Seven quantum particles joined as a network of 9 bonds: bounds from springs

Seven distinguishable particles of mass 1 move in the two-dimensional continuum at zero total momentum. They are bonded along 12, 16, 17, 23, 27, 34, 45, 56, 67, and H = Σpᵢ²/2mᵢ + Σ_bonds v(r), with ħ = 1. Bound the ground-state energy E for v = −1/r and v = r⁴.

Bounds are rounded outwards (lower ones down, upper ones up), and the constants in their formulas in the safe direction; error margins can move even an exact value by one in its last digit. Percentages come from the printed numbers.

If the kinetic energy is at least Σap², with each p conjugate to its bond, then E is at least the sum of the lowest levels e(a) of ap² + v. The naive split divides each particle's 1/2m equally among its bonds. Any springs kr²/2 on the bonds give a split that wastes nothing: if their ground state has ⟨r²⟩ = D on a bond, then a = kD²/2 and p = Σₗ⟨rₗ·r⟩pₗ/⟨r²⟩ (optimized Hall–Post). In the tables D, a and e are rounded down in turn, and sums count each bond of a row. For k = 1 the normal modes' z = ω² solve (z − 4)(z² − 5z + 5)(z³ − 9z² + 23z − 14) = 0, and are 0.885, 1.38, 3.25, 3.62, 4, 4.86, so Σω = ΣD ≈ 10.03.
bonds | naive a | D | a
12, 16, 27, 67 | 1/6 + 1/6 = 1/3 | 1.04545 | 0.54648
17 | 1/6 + 1/6 = 1/3 | 0.99999 | 0.49999
23, 56 | 1/6 + 1/4 = 5/12 | 1.19323 | 0.71189
34, 45 | 1/4 + 1/4 = 1/2 | 1.22940 | 0.75571

For v = −1/r, scaling gives e(a) = −1/a. The best springs obey k ∝ 1/D^(3/2), solved by iteration (0.06 s) and rounded.
bond | naive e | e at k = 1 | tuned k | D | a | e
12 (×4) | −3.000 | −1.830 | 0.87 | 1.1347 | 0.5600 | −1.786
17 | −3.000 | −2.001 | 1 | 1.0341 | 0.5346 | −1.871
23 (×2) | −2.400 | −1.405 | 0.48 | 1.6868 | 0.6828 | −1.465
34 (×2) | −2.000 | −1.324 | 0.4 | 1.9013 | 0.7229 | −1.384
Summing over bonds gives E ≥ −23.800 (naive), −14.779 (k = 1) and −14.713 (tuned k). Parabolas α + 0.819 kr²/2 that touch v lie above it, so envelope theory gives Σα + Σω ≤ −11.028 + 8.124 × √0.819, and E ≤ −3.675. A Gaussian with variances sD has ⟨H⟩ ≤ 2.0309/s − 9.6864/√s, so E ≤ −11.549 at s = 0.176. Write it as exp(−ρ²/4s). Any function of this hyperradius ρ sees at most −0.67697∇² − 31.405/ρ in 12 dimensions, the operator that reproduces those terms, so E ≤ −12.040.
Thus −14.713 ≤ E ≤ −12.040. Relative to the best upper bound, the three splits fall short by 98%, 23% and 22%, and the envelope misses by 69%. Tuning the springs closes 2% of the gap left at k = 1.

For v = r⁴, scaling gives e(a) ≥ 2.34482 a^(2/3). The best springs obey k ∝ D, solved by iteration (0.06 s) and rounded.
bond | naive e | e at k = 1 | tuned k | D | a | e
12 (×4) | 1.127 | 1.5673 | 0.89 | 1.10583 | 0.54417 | 1.5629
17 | 1.127 | 1.4771 | 0.86 | 1.06904 | 0.49142 | 1.4601
23 (×2) | 1.308 | 1.8694 | 0.98 | 1.21032 | 0.71778 | 1.8797
34 (×2) | 1.477 | 1.9454 | 1 | 1.23295 | 0.76008 | 1.9529
Summing over bonds gives E ≥ 11.205 (naive), 15.3759 (k = 1) and 15.3769 (tuned k). Parabolas α + 2.91 kr²/2 that touch v lie below it, so envelope theory gives Σα + Σω ≥ −4.144 + 9.694 × √2.91, and E ≥ 12.392. A Gaussian with variances sD has ⟨H⟩ ≤ 2.4236/s + 96.036 s², so E ≤ 15.616 at s = 0.233. Functions of its hyperradius see at most −0.80787∇² + 0.57165 ρ⁴ in 12 dimensions, so E ≤ 15.543.
Thus 15.3769 ≤ E ≤ 15.543. Relative to the best upper bound, the three splits fall short by 28%, 1.1% and 1.1%, and the envelope misses by 20%. Tuning the springs closes under 1% of the gap left at k = 1.